Effective mass along ∇x from the ground state's density, in a body-centred tetragonal lattice with space group I4₁/a

In the infinite continuum, H = −∇² + (∇²√ρ)/√ρ has ground state √ρ, where

ρ = 1 + 0.5 C₁ + 0.15 C₂
C₁ = cos x cos z + sin y sin z
C₂ = sin(2x + y) sin z − cos(x − 2y) cos z

The coordinates are the phases of the reciprocal basis vectors, in which ∇² = ∂x² + ∂y² + 0.25∂z². For small k along ∇x the lowest band is φ|k|². Bound φ = m/m*, which is also a mean-field condensate's superfluid fraction at this density.

Bounds are rounded outwards (lower ones down, upper ones up). Percentages come from the printed numbers.

For periodic u, the state √ρ exp(iκ(x + u)) has energy κ²J, where J = ⟨ρ|∇(x + u)|²⟩ is a mean over the cell. The best u is exact to order κ², so φ = min J. Subdividing the cell proves 0.08 ≤ ρ ≤ 1.92, so φ ≥ 0.08. By Cauchy–Schwarz, any conserved current also gives a lower bound. A uniform one gives φ ≥ 1/⟨1/ρ⟩ ≥ 0.80, and straight streamlines (Leggett) the mean of each line's harmonic mean, φ ≥ 0.90. At fixed x, ρ averages to 1, so no u(x) improves on φ ≤ 1.

Any u has a residual r = ∇·ρ∇(x + u), and correcting it would lower J by exactly ⟨r (−∇·ρ∇)⁻¹ r⟩. Replacing ρ there by its extremes puts the minimum between J − R/0.08 and J − R/1.92, where R = ⟨r (−∇²)⁻¹ r⟩. These 21 waves are needed, with −∇²f = tf:

wave | t | mean square
f₁ = sin x cos z | 1.25 | 1/4
f₂ = cos(2x + y) sin z | 5.25 | 1/4
f₃ = sin(x − 2y) cos z | 5.25 | 1/4
f₄ = cos(x + y) sin 2z | 3 | 1/4
f₅ = cos(x − y) sin 2z | 3 | 1/4
f₆ = sin 2x | 4 | 1/2
f₇ = sin 2y | 4 | 1/2
f₈ = sin 2x cos 2z | 5 | 1/4
f₉ = sin 2y cos 2z | 5 | 1/4
f₁₀ = sin(2x + 2y) | 8 | 1/2
f₁₁ = sin(2x − 2y) | 8 | 1/2
f₁₂ = sin(2x + 2y) cos 2z | 9 | 1/4
f₁₃ = sin(2x − 2y) cos 2z | 9 | 1/4
f₁₄ = cos(3x + y) sin 2z | 11 | 1/4
f₁₅ = cos(3x − y) sin 2z | 11 | 1/4
f₁₆ = cos(x + 3y) sin 2z | 11 | 1/4
f₁₇ = cos(x − 3y) sin 2z | 11 | 1/4
f₁₈ = sin(4x + 2y) | 20 | 1/2
f₁₉ = sin(2x − 4y) | 20 | 1/2
f₂₀ = sin(4x + 2y) cos 2z | 21 | 1/4
f₂₁ = sin(2x − 4y) cos 2z | 21 | 1/4

∇x·∇C₁ = −f₁ and ∇x·∇C₂ = 2 f₂ + f₃. So u = 0 has r = −0.5 f₁ + 0.3 f₂ + 0.15 f₃ and R = 0.5²×(1/4)/1.25 + 0.3²×(1/4)/5.25 + 0.15²×(1/4)/5.25 ≈ 0.05536, giving 0.308 ≤ φ ≤ 0.972, which gains nothing from below. Next vary u in f₁, f₂ and f₃.

−∇·(C₁∇f₁) = −(3/8) f₄ + (3/8) f₅ + (1/2) f₆ + (5/8) f₈
−∇·(C₂∇f₁) = −(1/8) f₄ − (1/8) f₉ − (1/2) f₁₁ − (5/8) f₁₃ − (7/8) f₁₄
−∇·(C₁∇f₂) = (7/8) f₄ − f₆ + (9/8) f₈ + (3/2) f₁₀ − (13/8) f₁₂ + (15/8) f₁₄
−∇·(C₂∇f₂) = −(11/8) f₁₅ − (11/8) f₁₆ + (5/2) f₁₈ − (21/8) f₂₀
−∇·(C₁∇f₃) = −(7/8) f₅ − f₇ − (9/8) f₉ + (3/2) f₁₁ + (13/8) f₁₃ + (15/8) f₁₇
−∇·(C₂∇f₃) = −(11/8) f₁₅ + (11/8) f₁₆ − (5/2) f₁₉ − (21/8) f₂₁

With coefficients c₁, c₂ and c₃, J = 1 + 0.25 c₁ − 0.15 c₂ − 0.075 c₃ + 0.3125 c₁² + 1.3125 c₂² + 1.3125 c₃². Near its minimum, u = −0.4 f₁ + 0.06 f₂ + 0.03 f₃ has J ≈ 0.9447 and
r = −0.015 f₂ − 0.0075 f₃ − 0.10875 f₄ + 0.088125 f₅ + 0.13 f₆ + 0.015 f₇ + 0.09125 f₈ + 0.009375 f₉ − 0.045 f₁₀ − 0.0525 f₁₁ + 0.04875 f₁₂ − 0.061875 f₁₃ − 0.10875 f₁₄ + 0.0185625 f₁₅ + 0.0061875 f₁₆ − 0.028125 f₁₇ − 0.0225 f₁₈ + 0.01125 f₁₉ + 0.023625 f₂₀ + 0.0118125 f₂₁.
Then R ≈ 0.00500 (its largest parts being 42% from f₆, 20% from f₄ and 13% from f₅), so 0.882 ≤ φ ≤ 0.943. The best u has the symmetry of ∇x·∇ρ, and all such waves up to a cutoff give:

symmetrized waves in u | J ≤ | φ ≥ | φ ≤ | width/(1 − φ) | time
14 with t ≤ 5.25 | 0.941 | 0.924 | 0.940 | 26% | 5 ms
36 with t ≤ 11 | 0.9386 | 0.9349 | 0.9385 | 5.8% | 1 ms
84 with t ≤ 19 | 0.9383 | 0.9365 | 0.9383 | 2.9% | 16 ms
186 with t ≤ 31.25 | 0.93808 | 0.93781 | 0.93807 | 0.42% | 3 ms
394 with t ≤ 52 | 0.938036 | 0.937993 | 0.938034 | 0.066% | 29 ms

So 1.066059 ≤ m*/m ≤ 1.066107. Second order in ρ − 1 gives 1 − 0.05536, which is provably too high, by about 11% of 1 − φ. Along ∇z, φ lies in [0.9726, 0.9727], so that direction is lighter.

Changing the modulation gives:

ρ | second order | certified φ
1 + 0.25 C₁ + 0.075 C₂ | 0.9862 | [0.9858, 0.9859]
1 + 0.15 C₂ | 0.9946 | [0.9946, 0.9947]
1 + 0.5 C₁ | 0.9500 | [0.9465, 0.9466]